Slowest relaxation of collisions that conserve two charges

N particles react by
A + C ⇌ 2B, k = 9 forward, 1 back
A + E ⇌ B + D, k = 9 forward, 2 back
A + F ⇌ B + E, k = 6 forward, 1 back
A + F ⇌ C + D, k = 3 forward, 1 back
B + E ⇌ C + D, k = 1 forward, 2 back
B + F ⇌ C + E, k = 2 forward, 3 back
D + F ⇌ 2E, k = 4 forward, 3 back
at rates k·nn′/N, or k·n(n − 1)/N for like reactants. Bound the master equation's least nonzero decay rate Δ, over all compositions, as N → ∞.

All bounds are rounded outwards (lower ones down, upper ones up). The percentage width comes from the printed bounds.

Write dp/dt = −Hp/N. Detailed balance holds at A:B:C:D:E:F = 1:3:1:3:2:1, so H is similar to a sum of positive terms hᵢⱼ, one for each pair of particles. It conserves n(B) + 2n(C) − 2n(D) − n(E) and n(B) + 2n(C) − n(D) + n(F). Two particles: H = [[9,−2], [−9,2]] on AC,BB; H = [[9,−2], [−9,2]] on AE,BD; H = [[9,−1,−1], [−6,2,−2], [−3,−1,3]] on AF,BE,CD; H = [[2,−3], [−2,3]] on BF,CE; H = [[4,−6], [−4,6]] on DF,EE; and H = 0 on any other pair. So a pair term has norm 11.

Upper bounds. The fractions obey a′ = −9ac − 9ae − 9af + b² + 2bd + be + cd, b′ = 18ac + 9ae + 6af − 2b² − 2bd − 2be − 2bf + 2cd + 3ce, c′ = −9ac + 3af + b² + be + 2bf − 3cd − 3ce, d′ = 9ae + 3af − 2bd + be − 3cd − 4df + 3e², e′ = −9ae + 6af + 2bd − 2be + 2bf + 2cd − 3ce + 8df − 6e², f′ = −9af + be − 2bf + cd + 3ce − 4df + 3e². Near an equilibrium, linear observables are eigenfunctions up to an error of order 1/√N, so each nonzero eigenvalue x of the linearized dynamics is at least Δ. Among the species present, its matrix is minus the Jacobian. For absent species it is instead minus the rate matrix of one such particle in that background, which counts as lost when a reaction leaves two of them. A search for equilibria with low x gave these examples. By composition A:B:C:D:E:F,
0:0:0:1:0:0 has [[0,0,0,0,0,0], [0,2,0,0,0,0], [0,0,3,0,0,0], [0,0,0,0,0,0], [0,0,0,0,0,0], [0,0,0,0,0,4]], x³(x − 2)(x − 3)(x − 4) = 0, so Δ ≤ 2.
0:0:0:0:0:1 has [[9,0,0,0,0,0], [0,2,0,0,0,0], [0,0,0,0,0,0], [0,0,0,4,0,0], [0,0,0,0,0,0], [0,0,0,0,0,0]], x³(x − 2)(x − 4)(x − 9) = 0, so Δ ≤ 2.
1:0:0:18:0:0 has [[0,0,0,0,0,0], [0,36,0,0,−9,0], [0,0,63,0,0,−3], [0,0,0,0,0,0], [0,−36,0,0,9,0], [0,0,−18,0,0,81]]/19, x³(19x − 45)(361x² − 2736x + 5049) = 0, so Δ ≤ 45/19.
0:0:1:0:0:6 has [[63,0,0,−1,0,0], [0,12,0,0,−3,0], [0,0,0,0,0,0], [−18,0,0,27,0,0], [0,−12,0,0,3,0], [0,0,0,0,0,0]]/7, x³(7x − 15)(49x² − 630x + 1683) = 0, so Δ ≤ 15/7.
1:12:16:0:0:0 has [[144,−24,9,0,0,0], [−288,48,−18,0,0,0], [144,−24,9,0,0,0], [0,0,0,72,−21,−3], [0,0,0,−56,81,−30], [0,0,0,−16,−60,33]]/29, x³(29x − 201)(841x² − 5394x + 7857) = 0, so Δ ≤ (93 − 6√22)/29 ≤ 2.237.
36:486:729:4:12:27 has [[6912,−992,320,−1701,−162,324], [−13392,2030,−692,−486,−1539,756], [6480,−1038,372,2187,1701,−1080], [−189,−4,12,3267,−882,−92], [−54,−38,28,−2646,3627,−1220], [243,42,−40,−621,−2745,1312]]/1294, so Δ ≤ 2.254.

Lower bounds. H² sums products of pair terms that coincide (≥ 0), share one particle (T) or are disjoint (R ≥ 0). If T + tR ≥ κH for n particles and some fixed t, averaging over the n-subsets of N particles gives T + tR(n − 3)/(N − 3) ≥ κH(N − 2)/(n − 2). For large N the left side is at most H², so Δ ≥ κ/(n − 2). For n = 3, κ is the least generalized eigenvalue away from the zero mode. On the classes of connected states on which H acts, leaving out repeated spectra:
AAC,ABB: H = [[18,−2], [−18,2]], T = [[162,−18], [−162,18]], κ = 9
AAF,ABE,ACD,BBD: H = [[18,−1,−1,0], [−12,11,−2,−4], [−6,−1,12,−2], [0,−9,−9,6]], T = [[162,−18,−18,6], [−216,60,6,−20], [−108,3,57,−10], [162,−45,−45,24]], (13κ − 54)(κ² − 13κ + 27) = 0, κ = (13 − √61)/2
ABC,BBB: H = [[9,−6], [−9,6]], T = [[36,−24], [−36,24]], κ = 4
ABF,ACE,BBE,BCD: H = [[11,−3,−2,−1], [−2,21,−2,−2], [−6,−9,6,−2], [−3,−9,−2,5]], T = [[42,−54,−6,4], [−36,270,−24,−24], [−18,−108,24,6], [12,−108,6,14]], 23κ³ − 405κ² + 1479κ − 1134 = 0, κ = 1.051
ACF,BBF,BCE,CCD: H = [[18,−2,−1,−2], [−9,6,−3,0], [−6,−4,5,−4], [−3,0,−1,6]], T = [[165,−22,−5,−24], [−99,24,−9,30], [−30,−12,20,−24], [−36,10,−6,18]], 7κ³ − 99κ² + 325κ − 130 = 0, κ = 0.4632
ADE,BDD: H = [[9,−4], [−9,4]], T = [[18,−8], [−18,8]], κ = 2
ADF,AEE,BDE,CDD: H = [[13,−6,−1,−2], [−4,24,−2,0], [−6,−18,4,−4], [−3,0,−1,6]], T = [[75,−144,7,−14], [−96,378,−30,16], [42,−270,28,−20], [−21,36,−5,18]], 11κ³ − 242κ² + 1103κ − 1416 = 0, κ = 2.491
AEF,BDF,BEE,CDE: H = [[18,−2,−2,−1], [−9,8,−6,−3], [−6,−4,10,−2], [−3,−2,−2,6]], T = [[168,−20,−22,−4], [−90,40,−24,−6], [−66,−16,56,−10], [−12,−4,−10,20]], 49κ³ − 868κ² + 4612κ − 7464 = 0, κ = 3.179
AFF,BEF,CDF,CEE: H = [[18,−1,−1,0], [−12,4,−2,−6], [−6,−1,7,−6], [0,−2,−4,12]], T = [[162,−11,−13,12], [−132,20,18,−54], [−78,9,27,−48], [48,−18,−32,90]], 7κ³ − 126κ² + 627κ − 680 = 0, κ = 1.498
BCF,CCE: H = [[2,−6], [−2,6]], T = [[6,−18], [−6,18]], κ = 3
DEF,EEE: H = [[4,−18], [−4,18]], T = [[48,−216], [−48,216]], κ = 12
So Δ ≥ 0.463.
For n = 4, t = 1, κ is the least generalized eigenvalue away from the zero mode. On the worst classes of connected states on which H acts, leaving out repeated spectra:
ABCF,ACCE,BBBF,BBCE,BCCD: H = [[20,−6,−6,−2,−2], [−2,33,0,−2,−2], [−9,0,12,−3,0], [−6,−18,−6,9,−4], [−3,−9,0,−2,8]], T + R = [[285,−234,−114,−4,−16], [−78,828,24,−54,−48], [−171,108,120,−30,30], [−12,−486,−60,94,−12], [−24,−216,30,−6,46]], 383κ⁴ − 18999κ³ + 295023κ² − 1621394κ + 2280156 = 0, κ = 2.113
ACCF,BBCF,BCCE,CCCD: H = [[27,−2,−1,−3], [−18,6,−6,0], [−6,−4,8,−6], [−3,0,−1,9]], T + R = [[492,−40,−10,−72], [−360,54,−36,90], [−60,−24,58,−72], [−72,10,−12,54]], 5κ³ − 146κ² + 1105κ − 2096 = 0, κ = 2.893
ACFF,BBFF,BCEF,CCDF,CCEE: H = [[27,−2,−1,−2,0], [−9,10,−3,0,0], [−12,−8,7,−4,−12], [−6,0,−1,10,−6], [0,0,−2,−4,18]], T + R = [[492,−44,−16,−50,24], [−198,80,−27,30,36], [−192,−72,76,12,−216], [−150,20,3,72,−96], [48,16,−36,−64,252]], 129κ⁴ − 5630κ³ + 82504κ² − 459536κ + 771616 = 0, κ = 2.943
So Δ ≥ 1.05.

Lower bounds on Δ as n grows. Knabe's version uses only the n-particle gap ε and the pair term's norm, and the other columns are κ/(n − 2):
n | largest matrix | gap ε of H ≥ | Knabe (ε − 11)/(n − 2) | t = 0 | t = 1 | t = 100 | seconds
3 | 4 | 6 | none | 0.463 | 0.463 | 0.463 | 0.1
4 | 8 | 8.373 | none | 1.03 | 1.05 | 1.10 | 0.2
5 | 10 | 10.55 | none | 1.38 | 1.43 | 1.44 | 0.3
7 | 20 | 15 | 4/5 | 1.67 | 1.71 | 1.72 | 0.7
10 | 47 | 21 | 5/4 | 1.86 | 1.88 | 1.904 | 2

So 1.904 ≤ Δ ≤ 2, a width of 4.8% of the upper bound. A worst state (uncertified) at n = 10, t = 100 has mean composition 3:41:46:7:<1:3%, against 0:0:0:100:0:0% for the nearest tied best equilibrium above.